Forces and potentials from energy bounds for ¹A₁, ³B₁ and ¹B₁ in He₂H₂⁴⁺ (pair of crossed bonds R apart, R = 1.5 bohr)

Two electrons move in the continuum around fixed nuclei: the bonds He(1)–He(2) and H(1)–H(2) have length R and are perpendicular to each other and to the line between their midpoints, which are R apart, where R = 1.5. In atomic units Ĥ = h₁ + h₂ + 1/r₁₂, with h = −∇²/2 − 2/r_He(1) − 2/r_He(2) − 1/r_H(1) − 1/r_H(2). Energies omit the nuclear repulsion, 1/1.5 + 4/1.5 + 4·2/1.837 ≈ 7.688. The point group is C2v, with He(1) at (0.75, 0, −0.50), He(2) at (−0.75, 0, −0.50), H(1) at (0, 0.75, 1.00) and H(2) at (0, −0.75, 1.00). In each of the sectors ¹A₁ (totally symmetric), ³B₁ (transforming like x) and ¹B₁, the levels are E₀ ≤ E₁ ≤ …, with each multiplet counted once. What does an enclosure of E₀ prove about the exact state?

Bounds are rounded outwards (lower ones and ρ down, upper ones up), and the factor 2λ + 2c − s is rounded up. Relative widths come from the printed numbers.

Certified lower bounds on the levels of h include −4.822 (1a₁), −3.879 (1b₁), −3.241 (2a₁) and −1.997 (2b₁). Their sums bound the levels of Ĥ, as the repulsion is positive. Bazley's projection, 1/r₁₂ ≥ (Q r₁₂ Q)⁻¹ with Q spanned by the pairs of 37 orbitals, restores part of it:

sector | some low configurations without repulsion | Bazley's E₀ ≥ | Bazley's E₁ ≥
¹A₁ | (1a₁)² −9.644, 1a₁ 2a₁ −8.063, (1b₁)² −7.758 | −8.734 | −7.384
³B₁ | 1a₁ 1b₁ −8.701, 1b₁ 2a₁ −7.120, 1a₁ 2b₁ −6.819 | −8.064 | −6.561
¹B₁ | 1a₁ 1b₁ −8.701, 1b₁ 2a₁ −7.120, 1a₁ 2b₁ −6.819 | −7.603 | −6.545

A normalized ψ of K correlated Gaussians has λ = ⟨Ĥ⟩ and r = (Ĥ − λ)ψ. Even with half its kinetic energy, h is certified to stay above −7.1. So with T the electrons' kinetic energy and any s > 0, Ĥ + c ≥ (T + s)/2 for c = 14.2 + s/2. Given ρ ≤ E₁ and μ ≥ ⟨r|(Ĥ + c)⁻¹|r⟩, the weighted Temple inequality bounds λ − E₀ by ε = μ(ρ + c)/(ρ − λ). Where Bazley's bound on E₀ is closer, ε is the distance to that. The part χ of ψ orthogonal to the exact state lies above ρ and has ⟨χ|Ĥ − E₀|χ⟩ ≤ ε, so ‖χ‖² ≤ b = ε/(ρ − λ) and ⟨χ|T|χ⟩ ≤ τ = 2ε + (2λ + 2c − s)b. By hydrogen's inequality ⟨χ|1/r|χ⟩ ≤ ‖χ‖‖∇χ‖, its 1/r₁₂ is at most √(bτ), and its Σ1/r over both electrons twice that. For an operator A ≥ 0, √⟨A⟩ obeys the triangle inequality, so the exact mean lies between the two values (√⟨ψ|A|ψ⟩ ± √⟨χ|A|χ⟩)², once the larger is divided by 1 − b. Each step is rounded outwards, with μ covering the rounding of λ, and each ± has one more unit in its last digit for the rounding of the root before it.

¹A₁ has ρ = −7.384, s = 2 and c = 15.2. Some smaller bases give:

K | λ | μ | ε | b | τ | √(T in ψ) ± √τ | exact T
16 | −8.6887 | 0.00690 | 0.0414 | 0.0318 | 0.434 | 1.821 ± 0.660 | [1.3, 6.4]
32 | −8.69108 | 0.00115 | 0.00688 | 0.00527 | 0.0719 | 1.822 ± 0.270 | [2.4, 4.4]
64 | −8.691465 | 0.000131 | 0.000784 | 0.000600 | 0.00818 | 1.8226 ± 0.0906 | [2.99, 3.67]

At K = 128 (38 s), λ = −8.691507 and μ = 1.92×10⁻⁵. Rounding up, ε = 0.000115, b = 0.000115/1.307507 = 8.80×10⁻⁵, τ = 2·0.000115 + 11.02·8.80×10⁻⁵ = 0.00120 and √(bτ) = 0.000325.

A | mean in ψ | its root ± √(bound in χ) | exact mean | relative width
T | 3.32175 | 1.8226 ± 0.0348 | [3.19, 3.46] | 8.1%
1/r₁₂ | 0.85521 | 0.9248 ± 0.0182 | [0.821, 0.890] | 8.1%
Σ1/r_He(1) | 2.58766 | 1.6086 ± 0.0256 | [2.50, 2.68] | 7.0%
Σ1/r_H(1) | 1.25891 | 1.1220 ± 0.0256 | [1.20, 1.32] | 9.5%

³B₁ has ρ = −6.561, s = 2 and c = 15.2. Some smaller bases give:

K | λ | μ | ε | b | τ | √(T in ψ) ± √τ | exact T
16 | −8.0447 | 0.00448 | 0.0193 | 0.0131 | 0.200 | 2.141 ± 0.449 | [2.8, 6.8]
32 | −8.04640 | 0.000701 | 0.00408 | 0.00275 | 0.0421 | 2.141 ± 0.207 | [3.7, 5.6]
64 | −8.046629 | 9.21×10⁻⁵ | 0.000536 | 0.000361 | 0.00552 | 2.1411 ± 0.0744 | [4.27, 4.92]

At K = 128 (39 s), λ = −8.0466586 and μ = 1.18×10⁻⁵. Rounding up, ε = 0.0000687, b = 0.0000687/1.4856586 = 4.63×10⁻⁵, τ = 2·0.0000687 + 12.31·4.63×10⁻⁵ = 0.000708 and √(bτ) = 0.000182.

A | mean in ψ | its root ± √(bound in χ) | exact mean | relative width
T | 4.58427 | 2.1411 ± 0.0268 | [4.47, 4.71] | 5.2%
1/r₁₂ | 0.63011 | 0.7938 ± 0.0136 | [0.608, 0.652] | 7.0%
Σ1/r_He(1) | 2.73604 | 1.6541 ± 0.0192 | [2.67, 2.81] | 5.1%
Σ1/r_H(1) | 1.15844 | 1.0763 ± 0.0192 | [1.117, 1.201] | 7.3%

¹B₁ has ρ = −6.545, s = 2 and c = 15.2. Some smaller bases give:

K | λ | μ | ε | b | τ | √(T in ψ) ± √τ | exact T
16 | −7.513 | 0.0117 | 0.090 | 0.0930 | 1.43 | 1.96 ± 1.21 | [0, 12]
32 | −7.5176 | 0.00180 | 0.0161 | 0.0166 | 0.255 | 1.965 ± 0.506 | [2.1, 6.3]
64 | −7.51823 | 0.000210 | 0.00187 | 0.00193 | 0.0296 | 1.965 ± 0.174 | [3.2, 4.6]

At K = 128 (44 s), λ = −7.518303 and μ = 2.91×10⁻⁵. Rounding up, ε = 0.000259, b = 0.000259/0.973303 = 0.000267, τ = 2·0.000259 + 13.37·0.000267 = 0.00409 and √(bτ) = 0.00105.

A | mean in ψ | its root ± √(bound in χ) | exact mean | relative width
T | 3.86192 | 1.9652 ± 0.0641 | [3.61, 4.12] | 13%
1/r₁₂ | 1.03865 | 1.0191 ± 0.0326 | [0.97, 1.11] | 13%
Σ1/r_He(1) | 2.49821 | 1.5806 ± 0.0460 | [2.35, 2.65] | 12%
Σ1/r_H(1) | 1.21301 | 1.1014 ± 0.0460 | [1.11, 1.32] | 17%

The total energy E is E₀ ∈ [λ − ε, λ] plus the centres' own [7.6879, 7.6880]. The virial theorem gives the force on a uniform stretch, −R dE/dR = E + ⟨T⟩:

state | E | E + ⟨T⟩ | dE/dR | the frame tends to
¹A₁ | [−1.0038, −1.0035] | [2.1862, 2.4565] | [−1.64, −1.45] | expand
³B₁ | [−0.3589, −0.3586] | [4.1111, 4.3514] | [−2.91, −2.74] | expand
¹B₁ | [0.1693, 0.1697] | [3.7793, 4.2897] | [−2.86, −2.51] | expand

The exact means are ordered (with chains of overlapping ones in braces) as follows.
T: ¹A₁ < ¹B₁ < ³B₁
1/r₁₂: ³B₁ < ¹A₁ < ¹B₁
Σ1/r_He(1): {¹B₁, ¹A₁, ³B₁}, where ¹B₁ lies below ³B₁
Σ1/r_H(1): {¹B₁, ³B₁, ¹A₁}